How much charge puts NaH¹¹⁺'s 1sσ level at −78.125?

An electron in ℝ³ has H = −½Δ − λ(11/r_A + 1/r_B) in atomic units, with A and B fixed 0.08 apart. 1sσ is the lowest level with axial angular momentum 0. We enclose the coupling λ at which its energy is −78.125.

Bounds are rounded outwards (lower ones down, upper ones up), and the denominator ⟨P·WP⟩ is rounded down. Gaps come from the printed bounds.

Put ξ = (r_A+r_B)/0.08, η = (r_B−r_A)/0.08 and ψ = e^(−0.5ξ)P(ξ,η). Times 2r_Ar_B, the equation becomes LP = λWP, with W = 0.96ξ + 0.8η ≥ 0.16 and
LP = −(ξ²−1)(P_ξξ − P_ξ) − 2ξ(P_ξ − 0.5P) − (1−η²)(P_ηη − 0.25P) + 2ηP_η.
L is symmetric for the weight e^(−ξ), under which ξ and η are independent, with ⟨ξ⟩ = 2, ⟨ξ²⟩ = 5, ⟨η²⟩ = 1/3, ⟨η⁴⟩ = 1/5, ⟨η⁶⟩ = 1/7, ⟨η⁸⟩ = 1/9 and ⟨η¹⁰⟩ = 1/11.

λ is the lowest eigenvalue of this problem, and Temple's bound needs a floor ρ under the second. The values of 1/λ are the eigenvalues of the attraction relative to −½Δ + 78.125. For one charge Z they are (2/25)Z times 1 (once), 1/2, 1/3, …, from hydrogen's levels at m = 0. By Weyl's inequality, the sum's second is at most A's second plus B's first. So 1/λ₂ ≤ (22/25)(1/2) + (2/25)(1), and ρ = 25/13 will do. Adding the two top ones already gives λ ≥ 25/24.

L acts as
L(1) = 0.25 + ξ − 0.25η²,
L(η) = 2.25η + ξη − 0.25η³,
L(η²) = −2 + 6.25η² + ξη² − 0.25η⁴,
L(η³) = −6η + 12.25η³ + ξη³ − 0.25η⁵,
so P = 47 + 20η + 5η² + η³ has LP = 1.75 + 47ξ + 39η + 20ξη + 19.5η² + 5ξη² + 7.25η³ + ξη³ − 1.25η⁴ − 0.25η⁵ and WP = 45.12ξ + 37.6η + 19.2ξη + 16η² + 4.8ξη² + 4η³ + 0.96ξη³ + 0.8η⁴.
Then ⟨P·LP⟩/⟨P·WP⟩ ≈ 5718.903/5372.830, the mean, is between 1.06441 and 1.06442, so λ ≤ 1.06442. The residual f = LP − 1.06WP is
1.75 − 0.8272ξ − 0.856η − 0.352ξη + 2.54η² − 0.088ξη² + 3.01η³ − 0.0176ξη³ − 2.098η⁴ − 0.25η⁵.
Averaged over η, f² is about 5.222 − 3.947ξ + 0.7782ξ², and its exact coefficients give ⟨f²⟩ ≤ 1.22. The variance is at most ⟨f²/W⟩/⟨P·WP⟩, and W ≥ 0.16 puts that under 1.22/(0.16×5372.830) ≤ 0.00142. Temple's bound, mean − variance/(ρ − mean), is λ ≥ 1.06441 − 0.00142/(25/13 − 1.06442) ≥ 1.0627.

Goerisch's device recovers what W ≥ 0.16 wastes: for any polynomial w, ⟨f²/W⟩ ≤ 2⟨fw⟩ − ⟨Ww²⟩ + ⟨(f−Ww)²⟩/0.16. From 7.63 at w = 0, the best w of degrees (0,1) in ξ and η gives 7.56 (λ ≥ 1.06277), (1,2) gives 3.16 (λ ≥ 1.06372), (1,4) gives 2.40 (λ ≥ 1.06388), (2,6) gives 1.38 (λ ≥ 1.06411) and (4,8) gives 0.912 (λ ≥ 1.06421).

At w = 0, dropping any term but the 47 from 47 + 20η + 5η² + η³ leaves only λ ≤ 1.13 without 20η, [0.94, 1.07] without 5η² and [1.0594, 1.0646] without η³.

Lehmann's method maximizes Temple's bound over all P of given degrees in ξ and η, still with ρ = 25/13. The small w has the same degrees as P, and the large w, which the gap refers to, one more in ξ and two more in η. Each row raises whichever degree turns out to help more.
degrees | λ ≥ (small w) | λ ≥ (large w) | λ ≤ | gap/λ | time
(0,0) | 0.057 | 0.891 | 1.129 | 22% | 4 ms
(0,1) | 0.990 | 1.052 | 1.067 | 1.4% | 7 ms
(0,2) | 1.06095 | 1.06363 | 1.06444 | 0.076% | 10 ms
(0,3) | 1.06309 | 1.06402 | 1.06441 | 0.037% | 10 ms
(1,3) | 1.064076 | 1.064255 | 1.064352 | 0.0091% | 40 ms
(2,3) | 1.064261 | 1.064315 | 1.064347 | 0.0030% | 80 ms
(3,3) | 1.064309 | 1.064333 | 1.064346 | 0.0012% | 0.1 s
(4,3) | 1.0643242 | 1.0643388 | 1.0643452 | 0.00060% | 0.1 s
(4,4) | 1.0643375 | 1.0643416 | 1.0643451 | 0.00033% | 0.1 s

By scaling, charges 11 and 1 at the distance 0.08λ have the energy (−78.125)/λ². By the virial theorem, distance times energy falls as they part, so NaH¹¹⁺ at 0.08 has 1sσ above (−78.125)/1.064341 ≥ −73.41.